A renormalized lower bound for the XZ chain with off-diagonal exchange in a field

Each site n ∈ ℤ has a spin ½, with Pauli matrices Xₙ, Yₙ, Zₙ, and

H = Σₙ [−XₙXₙ₊₁ + 2 (XₙZₙ₊₁ + ZₙXₙ₊₁) + 0.5 ZₙZₙ₊₁ − 0.25 Zₙ].

Bound the ground-state energy per site, e, by consistent marginals that a matrix-product tensor compresses.

Bounds are rounded outwards (lower ones down, upper ones up). Gaps come from the printed numbers.

Take the matrix-product state with A(↑) = [[12, 3], [−3, −2]] and A(↓) = [[−6, 5], [−5, 1]]. On the entries 11, 12, 22 of a symmetric M, its transfer map M → ΣAMAᵀ is [[180, 12, 34], [−6, −64, −1], [34, 2, 5]], with leading eigenvalue 186.08. Contracting with the left and right fixed points [[0.842, 0.021], [0.021, 0.158]] and [[0.842, −0.021], [−0.021, 0.158]] (shown rounded) gives ⟨XₙXₙ₊₁⟩ = 0.470294, ⟨XₙZₙ₊₁⟩ = −0.576046, ⟨ZₙXₙ₊₁⟩ = −0.576046, ⟨ZₙZₙ₊₁⟩ = 0.037814 and ⟨Zₙ⟩ = 0.495720, so e ≤ −2.8794, allowing for the rounding of these means. Bond dimension χ = 32 gives e ≤ −2.89325. The best product state found has −2.53083, which puts the correlation energy at about 0.36242. Gaps to −2.89325, in brackets below, are fractions of that.

Minimizing the energy over density matrices of a window whose left and right marginals agree gives e ≥ −4.278 on 2 sites (382%), −3.070 on 3 (49%), −3.066 on 4 (48%), −2.930 on 5 (10%), −2.929 on 6 (9.9%) and −2.9013 on 7 (2.2%), the last in 3 s.

Beyond six sites, keep only ω = (1⊗W⊗1)ρ(1⊗W⊗1)ᵀ, of side 4χ², where W sends the inner spins to the product of their matrices: ↑↑ → [[135, 30], [−30, −5]], ↑↓ → [[−87, 63], [28, −17]], ↓↑ → [[−87, −28], [−63, −17]], ↓↓ → [[11, −25], [25, −24]], and so on. If R and L multiply in one more spin's matrix on the right and on the left, the next length's ω′ ⪰ 0 has tr_right ω′ = (1⊗R)ω(1⊗R)ᵀ and tr_left ω′ = (L⊗1)ω(L⊗1)ᵀ. The true state meets all these conditions whatever the tensor, so each entry below is a lower bound on e. A column ends when it stalls, closes the gap or grows costly.

sites | side of ρ | the tensor above | a χ = 3 tensor with energy −2.8918 | a χ = 4 tensor with energy −2.89293
8 | 256 | −2.9013 (2.2%), 0.2 s | −2.9013 (2.2%), 0.5 s | −2.9013 (2.2%), 3 s
12 | 4096 | −2.8971 (1.1%), 0.4 s | −2.8943 (0.29%), 2 s | −2.89389 (0.18%), 14 s
16 | 65536 | −2.8970 (1.0%), 0.5 s | −2.89389 (0.18%), 3 s | −2.89341 (0.044%), 26 s
24 | 2²⁴ | −2.8970 (1.0%), 0.7 s | −2.89387 (0.17%), 5 s | −2.89337 (0.033%), 52 s
32 | 2³² | not run | −2.89387 (0.17%), 7 s | not run

Compression leaves a gap of 0.00012 at best in this table, 67 times smaller than the 0.00805 of seven full sites. A random χ = 2 tensor gives −2.90031 (1.9%) on 12 sites. Altogether −2.89337 ≤ e ≤ −2.89325. The lower bound comes from the table's entry for 24 sites and χ = 4, and the upper from the state with χ = 32, by separate certificates that are not printed.

uncertified mean | optimum on 24 sites, χ = 4 | a trial state of large χ
XₙXₙ₊₁ | 0.4244 | 0.4247
XₙZₙ₊₁ | −0.5899 | −0.5898
ZₙXₙ₊₁ | −0.5899 | −0.5898
ZₙZₙ₊₁ | 0.0239 | 0.0244
Zₙ | 0.4851 | 0.4859